Quantum Max Cut on a 3×5 grid, with weights

On 15 qubits, hᵢⱼ = (1 − SWAPᵢⱼ)/2 projects on a singlet. Bound the top eigenvalue λ of Σ w hᵢⱼ over the 22 edges:
w = 3 on 7–8, 8–9
w = 2 on 1–6, 2–3, 2–7, 3–4, 3–8, 4–9, 5–10, 6–7, 6–11, 7–12, 8–13, 9–10, 9–14, 10–15, 12–13, 13–14
w = 1 on 1–2, 4–5, 11–12, 14–15

Bounds are rounded outwards (lower ones down, upper ones up). Percentages come from the printed bounds, and the share of λ that the matching achieves is rounded down.

Any state's score bounds λ from below. A maximum cut, {1,3,5,7,9,11,13,15} | {2,4,6,8,10,12,14}, takes every edge, and scores 42/2 as a product state. Singlets on the matching 1–2, 3–4, 6–11, 7–12, 8–9, 10–15, 13–14 leave 1/4 on the other edges, and score 14 + 28/4 = 21.

From above, a star of d edges has Σh ≤ (d+1)/2, so the positive parts of 2⟨h⟩ − 1 form a fractional matching. Its dual, yᵢ + yⱼ ≥ w with y = 2 on {6,8,10} and 1 on {2,3,4,7,9,12,13,14} (0 elsewhere), gives λ ≤ (42 + 14)/2 = 28.

Squares of Hermitian operators are nonnegative, and expand by h² = h and {hᵢⱼ, hᵢₖ} = (hᵢⱼ + hᵢₖ − hⱼₖ)/2. Images are under the 4 symmetries generated by (1 5)(2 4)(6 10)(7 9)(11 15)(12 14) and (1 11)(2 12)(3 13)(4 14)(5 15).
  (7 − 4(h₁,₂ + h₂,₃) − 3h₂,₇)² = 49 − 26(h₁,₂ + h₂,₃) − 21h₂,₇ − 8h₁,₃ − 6(h₁,₇ + h₃,₇), weight 29, 4 images
  (7 − 4(h₂,₃ + h₃,₄) − 2h₃,₈)² = 49 − 28(h₂,₃ + h₃,₄) − 16h₃,₈ − 8h₂,₄ − 4(h₂,₈ + h₄,₈), weight 27, 2 images
  (7 − 4(h₁,₆ + h₆,₁₁) − 2h₆,₇)² = 49 − 28(h₁,₆ + h₆,₁₁) − 16h₆,₇ − 4(h₁,₇ + h₇,₁₁) − 8h₁,₁₁, weight 54, 2 images
  (7 − 3(h₂,₇ + h₇,₈ + h₇,₁₂) − 2h₆,₇)² = 49 − 21(h₂,₇ + h₇,₈ + h₇,₁₂) − 15h₆,₇ − 3(h₂,₆ + h₆,₈ + h₆,₁₂) − 4.5(h₂,₈ + h₂,₁₂ + h₈,₁₂), weight 43, 2 images
  (9 − 3(h₃,₈ + h₈,₁₃) − 4(h₇,₈ + h₈,₉))² = 81 − 28.5(h₃,₈ + h₈,₁₃) − 36(h₇,₈ + h₈,₉) − 6(h₃,₇ + h₃,₉ + h₇,₁₃ + h₉,₁₃) − 4.5h₃,₁₃ − 8h₇,₉, weight 38
The weighted sum is ≥ 0, with constant 4×29×49 + 2×27×49 + 2×54×49 + 2×43×49 + 38×81 = 20914. Dropping non-edges, each coefficient of −h should reach 756w:
  1–2, 4–5, 11–12, 14–15: 29×26 = 754, short by 2 each
  1–6, 5–10, 6–11, 10–15: 54×28 = 1512
  2–3, 3–4, 12–13, 13–14: 29×26 + 27×28 = 1510, short by 2 each
  2–7, 4–9, 7–12, 9–14: 29×21 + 43×21 = 1512
  3–8, 8–13: 27×16 + 38×28.5 = 1515
  6–7, 9–10: 54×16 + 43×15 = 1509, short by 3 each
  7–8, 8–9: 43×21 + 38×36 = 2271
Since h ≤ 1, λ ≤ (20914 + 22)/756 < 27.6932.

Diagonalization certifies 26.3507 ≤ λ ≤ 26.3508. Measured from the lower end, the stars are 6.3% off and these squares 5.1%. At level k of a hierarchy, a semidefinite program finds the best sum of squares of degree-k polynomials in Paulis or swaps:
  Pauli level 1 (34 moments): λ ≤ 42.0001, 59% off
  swap level 1 (1113 moments, 0.8 s): λ ≤ 26.7228, 1.4% off
  Pauli level 2 (1113 moments, 2 s): λ ≤ 26.5603, 0.80% off

Uncertified ⟨h⟩ at swap level 1 (in brackets, the top eigenstate), for one edge of each symmetry class: 0.63 (0.59) on 1–2, 0.71 (0.71) on 1–6, 0.68 (0.67) on 2–3, 0.62 (0.61) on 2–7, 0.56 (0.57) on 3–8, 0.52 (0.52) on 6–7, 0.64 (0.62) on 7–8.

By the printed squares alone, the matching achieves 21/27.6932 ≥ 75.8% of λ.